SU(3) electrons at fillings 1/3, 2/3 and 5/2 of the n = 1 Landau level, with softened Coulomb repulsion

Electrons with three degenerate flavours on the infinite plane are confined to the n = 1 Landau level, with ν particles per flux quantum. Lengths are in magnetic lengths ℓ, and energies in e²/ℓ. The Coulomb law is softened over a length 0.6. The pair potential is v(r) = 1/√(r² + 0.36), with transform v̂(k) = 2π exp(−0.6k)/k. The level's form factor is F = 1 − (1/2)x, with x = k². We bound ε, the least interaction energy per particle less the uniform mean field, over all flavour states, in this projected model.

Bounds are rounded outwards: lower ones and their terms down, and upper ones (the trial states' energies) up. Gaps and percentages come from the printed numbers.

The guiding centres Rⱼ have a structure factor s = ⟨|Σⱼ exp(ik·Rⱼ)|²⟩/N ≥ 0, averaged over angles and without the mean density's peak. Write x = k² and [f] = ∫s f exp(−x/2) dx. A particle has on average aₘ = 2ν − 2(−1)ᵐ + [Lₘ] ≥ 0 partners of relative angular momentum m, with Laguerre's Lₘ(x). Swapping a pair's flavours gives −(−1)ᵐ, so the SU(3) generators' structure factor, also nonnegative, has moments [Lₘ]′ = 16/3 − (4/3)aₘ for even m and −16/3 + (2/3)aₘ for odd m. Pairs of holes can't be negative in number either, so aₘ ≥ 16 − 24/ν for odd m and 8 − 12/ν for even m. With U = (1 − (1/2)x)² v̂/(4π), ε = ε₀ + [U]/2, where ε₀ = −½∫U exp(−x/2) dx = −0.29405, rounded down. Since s ≥ 0, any W ≤ U has [W] ≤ [U], and any Y ≥ 0 has [Y] ≥ 0. A certificate is a W whose moment the constraints bound from below. Interval arithmetic proves each inequality for all x > 0.

ν = 1/3.
W = (6559/300000)L₀ − (1/150000)L₁ + (6071/300000)L₂ + (929/150000)L₃ = 7243/150000 − (8857/150000)x + (2329/60000)x²/2 − (929/150000)x³/6 ≤ U
Y = 0.00002L₀ − 0.00001L₁ + 0.00001L₂ − 0.00001L₃ = 0.00001 + 0.00002x − 0.00002x²/2 + 0.00001x³/6 ≥ 0

x | 0.5 | 1 | 2.1 | 4 | 8.6 | 15
U | 0.2602 | 0.0686 | 0.0004 | 0.0753 | 0.3196 | 0.5340
W | 0.0235 | 0.0076 | 0.0003 | 0.0566 | 0.3194 | 0.0457
Y | 0.00002 | 0.00002 | 0.00002 | 0.00004 | 0.0005 | 0.0037

So [W] − [Y]′ = 0.07156 − (7243/75000)ν + 0.02189a₀ + 0.02025a₂ + 0.0062a₃, and ε ≥ −0.29405 + 0.01968 = −0.27437.

ν = 2/3.
W = (2419/150000)L₀ + 0.01524L₂ + 0.00293L₃ = 10289/300000 − 0.03927x + 0.02403x²/2 − 0.00293x³/6 ≤ U
Y = 0.00001L₀ ≥ 0

x | 0.5 | 1 | 2.1 | 4 | 7 | 12.6
U | 0.2602 | 0.0686 | 0.0004 | 0.0753 | 0.2415 | 0.4703
W | 0.0176 | 0.0066 | 0.0003 | 0.0382 | 0.1806 | 0.4701
Y | 0.00001 | 0.00001 | 0.00001 | 0.00001 | 0.00001 | 0.00001

So [W] − [Y]′ = 0.05682 − (10289/150000)ν + 0.01614a₀ + 0.01524a₂ + 0.00293a₃, and ε ≥ −0.29405 + 0.00554 = −0.28851.

ν = 5/2.
W = 0.01998L₀ − (1/150000)L₁ + (2797/150000)L₂ + (1441/300000)L₃ = 13027/300000 − (15509/300000)x + (9917/300000)x²/2 − (1441/300000)x³/6 ≤ U
Y = 0.00003L₀ − 0.00001L₁ + 0.00001L₂ − 0.00001L₃ = 0.00002 + 0.00002x − 0.00002x²/2 + 0.00001x³/6 ≥ 0

x | 0.5 | 1 | 2.1 | 4 | 7 | 9.9 | 15
U | 0.2602 | 0.0686 | 0.0004 | 0.0753 | 0.2415 | 0.3754 | 0.5340
W | 0.0216 | 0.0075 | 0.0003 | 0.0499 | 0.2168 | 0.3748 | 0.2850
Y | 0.00003 | 0.00003 | 0.00003 | 0.00005 | 0.0002 | 0.0009 | 0.0037

So [W] − [Y]′ ≥ 0.00478 + 0.02002(a₀ − 16/5) + 0.01866(a₂ − 16/5) + 0.00481(a₃ − 32/5), and ε ≥ −0.29405 + 0.00239 = −0.29166.

Upper bounds come from Hartree–Fock states with full flavours and one partly filled. Uniform occupation f of a flavour gives its particles fε₀.

State | ν = 1/3 | ν = 2/3 | ν = 5/2
uniform occupation | −0.0980 | −0.1960 | −0.2646
stripes | −0.2328 (period 5.1) | −0.2634 (period 5.1) | −0.2854 (period 5.1)
triangular Wigner crystal | −0.2448 | −0.2694 (of holes) | −0.2851
triangular crystal of 2-particle bubbles | −0.2411 | −0.2675 (of holes) | −0.2862
triangular crystal of 3-particle bubbles | −0.2162 | −0.2551 (of holes) | −0.2855

Optimized lower bounds follow, first from the pair constraints up to a given m, and last with one group of them left out.

Constraints | ν = 1/3 | ν = 2/3 | ν = 5/2 | Time
s ≥ 0 alone | −0.2941 | −0.2941 | −0.2941 | –
m ≤ 1 | −0.2941 | −0.2941 | −0.2941 | 0.05 s
m ≤ 3 | −0.2743 | −0.2885 | −0.2917 | 0.1 s
m ≤ 5 | −0.2736 | −0.2885 | −0.2917 | 0.1 s
m ≤ 7 | −0.2734 | −0.2885 | −0.2917 | 0.1 s
m ≤ 11 | −0.2732 | −0.2884 | −0.2917 | 0.2 s
m ≤ 15 | −0.2732 | −0.2884 | −0.2916 | 0.2 s
m ≤ 19 | −0.2732 | −0.2884 | −0.2916 | 0.2 s
m ≤ 19 without aₘ ≥ 0 | −0.2941 | −0.2941 | −0.2916 | –
m ≤ 19 without the flavour channel | −0.2732 | −0.2884 | −0.2916 | –
m ≤ 19 without hole pairs | – | – | −0.2941 | –

With gaps relative to the best trial energy:
At ν = 1/3, −0.2732 ≤ ε ≤ −0.2448 (12%); at maximal polarization, the pair constraints of the one partly filled flavour give ε ≥ −0.2729.
At ν = 2/3, −0.2884 ≤ ε ≤ −0.2694 (7.1%); at maximal polarization, the pair constraints of the one partly filled flavour give ε ≥ −0.2835.
At ν = 5/2, −0.2916 ≤ ε ≤ −0.2862 (1.9%); at maximal polarization, the pair constraints of the one partly filled flavour give no better bound.

The first amplitudes at the relaxations' optima are uncertified, and 0 means under 0.0005.

m | 0 | 1 | 2 | 3 | 4 | 5 | 6 | 7
pseudopotential Vₘ | 0.487 | 0.387 | 0.354 | 0.296 | 0.256 | 0.228 | 0.207 | 0.192
ν = 1/3: aₘ with pair constraints | 0 | 0.22 | 0 | 0 | 0 | 2.84 | 3.53 | 0
in the best trial state | 0 | 0.28 | 0 | 1.40 | 0 | 2.08 | 0 | 1.52
ν = 2/3: aₘ with pair constraints | 0 | 2.38 | 0 | 0 | 3.33 | 2.47 | 0 | 0
in the best trial state | 0 | 2.14 | 0 | 2.70 | 0 | 3.04 | 0 | 2.76
ν = 5/2: aₘ with pair constraints | 3.20 | 6.68 | 3.20 | 6.40 | 3.23 | 7.50 | 3.20 | 6.62